Free energy of a mixed-spin Heisenberg cluster of seven sites

Quantum spins a, c, d, e, f, g of size 1 and b of size 2 have H = ΣJ S·S′ = a·b + b·c + b·d + b·e − 2 (c·f + f·g). With ħ and Boltzmann's constant 1, bound F = −T ln Z at T = 2.

Bounds are rounded outwards (lower ones down, upper ones up), and the gaps between them come from the printed numbers.

There are 3⁶ × 5 = 3645 states. With X = S(S + 1) = 2 and 6, the means mₙ of Hⁿ over them are m₁ = 0, m₂ = ΣJ²XX′/3 = (4×2×6 + 2×4×2²)/3 = 80/3 and, with no triangles, m₃ = −ΣJ³XX′/6 = −(4×2×6 − 2×8×2²)/6 = 8/3. Exact integer traces give the next ones as 16832/9, 1352/3, 1726144/9, 627928/9.

Adding angular momenta, b·(a + c + d + e) ≥ −10 and −2 f·(c + g) ≥ −4, so H ≥ −14. Likewise b·(a + c + d + e) ≤ 8 and −2 f·(c + g) ≤ 6, so H ≤ 14.

Z/3645 is the mean over the spectrum of φ(x) = exp(−(1/2)x), whose derivatives alternate in sign. A Gauss, Radau or Lobatto rule replaces the spectrum by a few weighted nodes with the same first K moments. It fixes none, one or both of those two ends as nodes, and the others are the roots of an orthogonal polynomial. By Hermite's remainder it overestimates Z if it has a node at −14, and otherwise underestimates it.
K = 2: Radau gives (20/167) φ(−14) + (147/167) φ(40/21) ≈ 131.33 + 0.34, so F ≥ −26.163.
   Radau gives (147/167) φ(−40/21) + (20/167) φ(14) ≈ 2.281 + 0.0001, so F ≤ −18.051.
K = 3: Lobatto gives 0.06754 φ(−14) + 0.8639 φ(−2/127) + 0.06851 φ(14) ≈ 74.07 + 0.87 + 6×10⁻⁵, so F ≥ −25.036.
   Gauss, from the roots of 30x² − 3x − 800, gives 0.50484 φ((3 − √96009)/60) + 0.4952 φ((3 + √96009)/60) ≈ 6.512 + 0.037, so F ≤ −20.160.
K = 4: Radau, from the roots of 7683x² − 28146x − 152732, gives 0.029847 φ(−14) + 0.62606 φ(−2.9885) + 0.3441 φ(6.652) ≈ 32.731 + 2.790 + 0.012, so F ≥ −23.544.
   Radau, from the roots of 7557x² + 26622x − 149372, gives 0.35095 φ(−6.5435) + 0.6185 φ(3.021) + 0.03059 φ(14) ≈ 9.250 + 0.137 + 3×10⁻⁵, so F ≤ −20.880.
K = 5: Lobatto, from the roots of 1438638x² − 53517x − 28516838, gives 0.01903 φ(−14) + 0.4838 φ(−4.434) + 0.4773 φ(4.471) + 0.01982 φ(14) ≈ 20.87 + 4.44 + 0.05 + 2×10⁻⁵, so F ≥ −22.869.
   Gauss, from the roots of x³ − 0.16614x² − 70.117x + 1.7638, gives 0.1927 φ(−8.304) + 0.6197 φ(0.02515) + 0.1876 φ(8.445) ≈ 12.25 + 0.61 + 0.003, so F ≤ −21.510.
K = 6: Radau, from the roots of x³ − 5.144x² − 51.88x + 100.7, gives 0.01155 φ(−14) + 0.3190 φ(−6.090) + 0.5484 φ(1.742) + 0.1210 φ(9.492) ≈ 12.67 + 6.70 + 0.23 + 0.001, so F ≥ −22.354.
   Radau, from the roots of x³ + 4.9046x² − 52.253x − 98.465, gives 0.12325 φ(−9.362) + 0.55217 φ(−1.706) + 0.31241 φ(6.164) + 0.012170 φ(14) ≈ 13.30 + 1.30 + 0.01 + 1×10⁻⁵, so F ≤ −21.765.

Twenty traces took 12 s. Gaps are relative to −T ln 3645 − F, which is 5.62 at the last row's midpoint, and some odd K are skipped.
K | F ≥ | F ≤ | gap
6 | −22.354 | −21.765 | 10%
7 | −22.159 | −21.922 | 4.2%
8 | −22.069 | −21.984 | 1.5%
9 | −22.039 | −22.011 | 0.50%
10 | −22.0290 | −22.0205 | 0.15%
12 | −22.02516 | −22.02454 | 0.011%
14 | −22.024881 | −22.024848 | 0.00059%
16 | −22.0248652 | −22.0248638 | 2.5×10⁻⁵%
For the lower bound at K = 6, the bond-by-bond floor −16 gives −22.650, and the floor −13.84 from a certified diagonalization gives −22.333.

Lieb's coherent-state bounds put Z/3645 between those of classical spins of lengths S and S + 1. On this tree they are products of sinh(u)/u over bonds, where u is |J|/T times the two lengths. The shorter spins have u = 1 (×6) and the longer ones 3 (×4), 4 (×2), so −33.73 ≤ F ≤ −18.33.

The susceptibility has χT = tr M²e^(−H/T)/Z, with M = ΣSᶻ. The same rules bound that trace, on the spectrum weighted by M², and it is divided by the opposite bound on Z. The mean of M² over all states is ΣX/3 = 6, that of M²H is (2/9)ΣJXX′ = 64/9, and higher powers of H give 4592/27, 512, 349840/27, 1455584/27. With K = 12:
T | F ≥ | F ≤ | χT ≥ | χT ≤
8 | −67.249 | −67.248 | 5.212 | 5.213
4 | −35.961 | −35.960 | 4.699 | 4.700
2 | −22.026 | −22.024 | 4.489 | 4.493
1 | −16.81 | −16.74 | 4.88 | 5.51
1/2 | −15.21 | −14.80 | 2.79 | 12.89